Stacking of close-packed layers, with V₂, V₃, V₄ and V₆

An infinite stack of close-packed layers has each layer in position A, B or C, unlike the one below. Let δₖ be 1 if layers i − k and i have the same position, and 0 otherwise. The energy is the sum over i of w = V₂δ₂ + V₃δ₃ + V₄δ₄ + V₆δ₆. Bound the least energy per layer, E₀, over all sequences, for (V₂, V₃, V₄, V₆) = (6, 2, 1, 3), (2, 1, −2, 2) and (−8, −2, −1, 8).

Call a layer h if its two neighbours have the same position, and c otherwise. Then δ₂ = 1 after h, δ₃ = 1 after cc, δ₄ = 1 after chc, hch or hhh and δ₆ = 1 after ccccc, cchcc, chcch, chchh, chhhc, hcchc, hchch, hchhh, hhchc, hhhch or hhhhh. A sequence is a walk v → v′ on 16 states, the last four symbols, and w(x) is the cost of appending x. For any function u, u(v′) − u(v) telescopes, so E₀ ≥ min [w + u(v′) − u(v)] over all steps. Any cycle's mean cost is an upper bound, and the best u reaches the minimum mean cycle.

For (6, 2, 1, 3), no step is cheaper than appending c to cchh, so E₀ ≥ 0. Howard's policy iteration chooses one step p from each state, at first the cheapest. It keeps the best cycle, reroutes the states that miss it, and solves u(v) = w − (cycle mean) + u(v′) along p. The next round takes the steps of least w + u(v′). The table gives each round's p, after rerouting, and its u.

v | w(c) | w(h) | p₁ | u₁ | p₂ | u₂ | p₃ | u₃
cccc | 5 | 6 | c | 0 | h | 14/5 | h | 0
ccch | 1 | 6 | c | −10 | h | 0 | c | −3
cchc | 5 | 7 | c | −6 | h | 2 | h | −1
cchh | 0 | 7 | c | −14 | c | −14/5 | c | −6
chcc | 2 | 9 | c | −6 | c | 8/5 | c | −2
chch | 1 | 9 | c | −13 | c | −9/5 | c | −5
chhc | 2 | 7 | c | −9 | c | 2/5 | c | −3
chhh | 3 | 7 | c | −11 | h | 1 | c | −3
hccc | 2 | 6 | c | −3 | h | 14/5 | c | −1
hcch | 4 | 6 | c | −7 | h | 0 | h | −3
hchc | 2 | 10 | c | −9 | c | 2/5 | c | −3
hchh | 0 | 10 | c | −14 | c | −14/5 | c | −6
hhcc | 2 | 6 | c | −6 | c | 8/5 | c | −2
hhch | 4 | 6 | c | −10 | h | 0 | h | −3
hhhc | 2 | 10 | c | −9 | c | 2/5 | c | −3
hhhh | 0 | 10 | c | −14 | c | −14/5 | c | −6

Gaps are relative to the full range of the energy per layer, from the minimum to the maximum mean cycle, 7.
Round 1: repeating (c) = 3C gives E₀ ≤ 5. The worst step, cccc → ccch, gives E₀ ≥ 6 − 10 = −4, a gap of 129%.
Round 2: repeating (hccch) = 5H gives E₀ ≤ 16/5. The worst step, hccc → cccc, gives E₀ ≥ 2 + 14/5 − 14/5 = 2, a gap of 17%.
Round 3: repeating (hchcccc) = 7H gives E₀ ≤ 3. Take u = u₃. Then no excess Δ = w + u(v′) − u(v) − 3 is negative:

v | u | Δ(c) | Δ(h)
cccc | 0 | 2 | 0
ccch | −3 | 0 | 0
cchc | −1 | 1 | 0
cchh | −6 | 0 | 7
chcc | −2 | 0 | 5
chch | −5 | 0 | 5
chhc | −3 | 0 | 4
chhh | −3 | 0 | 1
hccc | −1 | 0 | 1
hcch | −3 | 3 | 0
hchc | −3 | 0 | 5
hchh | −6 | 0 | 10
hhcc | −2 | 0 | 2
hhch | −3 | 1 | 0
hhhc | −3 | 0 | 7
hhhh | −6 | 0 | 7

Δ vanishes along cchh → chhc → hhcc → hccc → cccc → ccch → cchh, which repeats (cccchh), the polytype 18R with layers ABCABCBCABCACABCAB, so E₀ = (2V₂ + 3V₃)/6 = 3. Other cycles, such as (cccchch) = 7H, have no excess either. In all, 11 steps on 10 states lie on such cycles. The largest eigenvalue of their adjacency matrix is the root 1.1128 of x⁷ − x − 1, whose logarithm, 0.107, is the residual entropy per layer. Now vary V₃ alone. As E₀ is concave, certificates at the crossings and limits (not shown) prove the whole table.

a ground state | E₀ | range
(c) = 3C | 3 + V₃ | V₃ ≤ −5/2
(cccch) = 10H | (10 + 3V₃)/5 | −5/2 ≤ V₃ ≤ 0
(cccchh) = 18R | (4 + V₃)/2 | 0 ≤ V₃ ≤ 2
(cccchch) = 7H | (15 + 3V₃)/7 | 2 ≤ V₃ ≤ 15/4
(ccchch) = 18R | (15 + 2V₃)/6 | 15/4 ≤ V₃ ≤ 11/2
(chh) = 9R | 13/3 | V₃ ≥ 11/2

For (2, 1, −2, 2), no step is cheaper than appending c to ccch, so E₀ ≥ −2.

v | w(c) | w(h) | p₁ | u₁ | p₂ | u₂
cccc | 3 | 2 | h | 0 | h | 0
ccch | −2 | 2 | c | −13/7 | c | −2
cchc | 3 | 0 | h | 2/7 | h | 0
cchh | 0 | 0 | c | 15/7 | c | 2
chcc | 1 | 4 | c | 12/7 | c | 1
chch | −2 | 4 | c | 3/7 | c | 0
chhc | 1 | 0 | h | 16/7 | h | 2
chhh | 2 | 0 | h | 16/7 | h | 2
hccc | 1 | 2 | c | 6/7 | h | 0
hcch | 0 | 2 | c | 1/7 | c | 0
hchc | 1 | 2 | c | 18/7 | h | 2
hchh | 0 | 2 | c | 15/7 | c | 2
hhcc | 1 | 2 | c | 12/7 | c | 1
hhch | 0 | 2 | c | 17/7 | c | 2
hhhc | 1 | 2 | c | 18/7 | c | 2
hhhh | 0 | 2 | c | 17/7 | c | 2

Gaps are relative to the full range, 3.
Round 1: repeating (hchcccc) = 7H gives E₀ ≤ 1/7. The worst step, hccc → ccch, gives E₀ ≥ 2 − 13/7 − 6/7 = −5/7, a gap of 29%.
Round 2: repeating (ch) = 4H gives E₀ ≤ 0. Take u = u₂. Then no excess Δ = w + u(v′) − u(v) is negative:

v | u | Δ(c) | Δ(h)
cccc | 0 | 3 | 0
ccch | −2 | 0 | 6
cchc | 0 | 4 | 0
cchh | 2 | 0 | 0
chcc | 1 | 0 | 3
chch | 0 | 0 | 6
chhc | 2 | 0 | 0
chhh | 2 | 2 | 0
hccc | 0 | 1 | 0
hcch | 0 | 0 | 4
hchc | 2 | 0 | 0
hchh | 2 | 0 | 2
hhcc | 1 | 0 | 1
hhch | 2 | 0 | 2
hhhc | 2 | 0 | 2
hhhh | 2 | 0 | 2

Δ vanishes along chch → hchc → chch, which repeats (ch), the polytype 4H with layers ABCB, so E₀ = (V₂ + 2V₄ + V₆)/2 = 0. Other cycles, such as (ccchch) = 18R, have no excess either. In all, 7 steps on 6 states lie on such cycles. The largest eigenvalue of their adjacency matrix is the root 1.2106 of x⁶ − x⁴ − 1, whose logarithm, 0.191, is the residual entropy per layer. Now vary V₄ alone.

a ground state | E₀ | range
(ch) = 4H | 2 + V₄ | V₄ ≤ −2
(ccchch) = 18R | (2 + V₄)/2 | −2 ≤ V₄ ≤ 0
(cccchch) = 7H | (7 + 3V₄)/7 | 0 ≤ V₄ ≤ 7/18
(cccchh) = 18R | 7/6 | V₄ ≥ 7/18

For (−8, −2, −1, 8), no step is cheaper than appending h to cchc, so E₀ ≥ −8 − 1 = −9.

v | w(c) | w(h)
cccc | 6 | −8
ccch | −1 | −8
cchc | 6 | −9
cchh | 0 | −9
chcc | −2 | 0
chch | −1 | 0
chhc | −2 | −9
chhh | 8 | −9
hccc | −2 | −8
hcch | 7 | −8
hchc | −2 | −1
hchh | 0 | −1
hhcc | −2 | −8
hhch | 7 | −8
hhhc | −2 | −1
hhhh | 0 | −1

Write the state as abde, with c = +1 and h = −1. A linear program finds the best polynomial u of each degree.
Karp's algorithm finds the cycle (cchhhh) = 18R, which gives E₀ ≤ −6. Gaps are relative to the full range, 12.
Degree 1, 4 coefficients: u = (−8a − 8b − 13d − 19e)/6 gives E₀ ≥ −19/3, a gap of 2.8%.
Degree 2, 10 coefficients: u = (ae − 6a − 7b − 10d − 11e − ab − 2bd)/4 gives E₀ ≥ −6. Then no excess Δ = w + u(v′) − u(v) + 6 is negative:

v | u | Δ(c) | Δ(h)
cccc | −9 | 12 | 3
ccch | −4 | 6 | 4
cchc | −3 | 11 | 1
cchh | 2 | 4 | 0
chcc | −4 | 2 | 10
chch | 1 | 4 | 11
chhc | 0 | 2 | 1
chhh | 5 | 11 | 0
hccc | −6 | 1 | 0
hcch | 0 | 10 | 0
hchc | 0 | 0 | 6
hchh | 6 | 0 | 4
hhcc | −2 | 0 | 0
hhch | 4 | 9 | 0
hhhc | 2 | 0 | 7
hhhh | 8 | 0 | 5

Δ vanishes along hhhh → hhhc → hhcc → hcch → cchh → chhh → hhhh, which repeats (cchhhh), the polytype 18R with layers ABCACACABCBCBCABAB, so E₀ = (4V₂ + V₃ + 2V₄)/6 = −6. No other cycle ties. A cheapest fault, …(cchhhh) ccchhhh (cchhhh)…, pays 4 on ccch → cchh. Now vary V₃ alone.

a ground state | E₀ | range
(c) = 3C | 8 + V₃ | V₃ ≤ −64/3
(cccchh) = 18R | (3V₃ − 16)/6 | −64/3 ≤ V₃ ≤ −38/3
(cccchhhh) = 24R | (3V₃ − 34)/8 | −38/3 ≤ V₃ ≤ −34/5
(cchhhh) = 18R | (V₃ − 34)/6 | −34/5 ≤ V₃ ≤ 0
(chh) = 9R | −17/3 | V₃ ≥ 0